Counting the vibrational levels of ⁹Be⁺–²⁰Ne

Let ρ = r/(2.5 Å) > 0 be the scaled separation in ⁹Be⁺–²⁰Ne, and u = 1/ρ. Without rotation, in cm⁻¹,

H = −B d²/dρ² + V, B = 0.4342, V = −448u⁴ − 1743u⁶ + 3269u⁸ − 1808u¹⁰ + 333u¹².

B belongs to the reduced mass 6.212 daltons. V was fitted to counterpoise-corrected CCSD(T) energies in a diffuse triple-zeta basis from 1.7 to 6.4 Å (rms error 3% of the depth), so its coefficients are not the true long-range constants. The rounded numbers define H, whose continuum starts at 0.

Bound the number N of negative eigenvalues, and the scattering length of this model. All claims are about this model, not about experiment.

Bounds on the scattering length, and figures marked "at least" or "at most", are rounded outwards (lower ones down, upper ones up).

The substitution ψ(ρ) = ρφ(u) turns ⟨H⟩/B into ∫(φ′² + qφ²)du, where bound states have φ(0) = 0, and

q = V/(Bu⁴) ≈ −1032 − 4014u² + 7529u⁴ − 4164u⁶ + 766.9u⁸.

The long tail is now a finite well, since q ≥ 0 beyond u ≈ 1.40674. Bargmann's bound is the integral of u|q| over that well, about 1020.91 + 3930.12 − 9724.35 + 7982.42 − 2327.55 = 881.55, so N ≤ 881.

The curve Au⁶ − Cu⁴ is solvable at zero energy, by u·exp(−√(A/B)u²/2) times Laguerre polynomials, and gains a level each time C/√(AB) passes 3, 7, 11, …. It lies under V for A = 460 and C = 941.4, as 493.4 − 2203u² + 3269u⁴ − 1808u⁶ + 333u⁸ ≥ 0. Then C/√(AB) = 66.61, so N ≤ 16.

By Sturm's oscillation theorem, N is the number of nodes of the solution of φ″ = qφ that decays into the repulsive wall; it need not vanish at u = 0. Enclose q between staircases and integrate from a point beyond which q ≥ 0. The higher staircase, started with φ = 0, raises H and can only lose nodes. The lower one, started with φ′ = 0, can only gain them. On 6 steps of 0.24, with the phase 0.24√(−q) of each step in units of π:

u | q at most | phase | nodes so far | q at least | phase | nodes so far
1.44 to 1.2 | 70 | – | 0 | −340 | 1.41 | 1
1.2 to 0.96 | −330 | 1.39 | 1 | −1050 | 2.48 | 4
0.96 to 0.72 | −1040 | 2.46 | 4 | −1620 | 3.07 | 7
0.72 to 0.48 | −1600 | 3.06 | 7 | −1690 | 3.14 | 10
0.48 to 0.24 | −1230 | 2.68 | 9 | −1610 | 3.07 | 13
0.24 to 0 | −1030 | 2.45 | 12 | −1240 | 2.69 | 16

These staircases give 12 ≤ N ≤ 16. Once the two counts agree, no level crosses zero between the staircases, and the scattering length −2.5φ′(0)/φ(0) Å lies between theirs. Starting from u = 1.7:

steps | N | scattering length (Å) | time
16 | 13 to 15 | no bound | 30 ms
64 | 14 | [−7, 237] | 100 ms
256 | 14 | [28, 85] | 10 ms
1024 | 14 | [47, 58] | 60 ms
4096 | 14 | [51.2, 53.7] | 300 ms
16384 | 14 | [52.16, 52.76] | 0.98 s

So ⁹Be⁺–²⁰Ne has exactly 14 vibrational levels in this model. Bargmann's integral is 63.0 times that, and the solvable curve has 2 too many. The semiclassical count, the integer part of ∫√(−q)du/π + 1/4 = 14.337, is right. Gribakin and Flambaum's estimate of the length is −80.3034 tan 13.8368696π = 45.18 Å, which is too low by at least 6.9 Å. Some other isotopes, with 16384 steps:

pair | B | semiclassical | N | scattering length (Å)
⁹Be⁺–²¹Ne | 0.4278 | 14.44 | 14 | [20.31, 20.77]
⁹Be⁺–²²Ne | 0.4219 | 14.54 | 14 | [−5.29, −4.85]

Gaps and ratios use the printed bounds unless stated. Intermediate decimals and uncertified values are each rounded from full precision.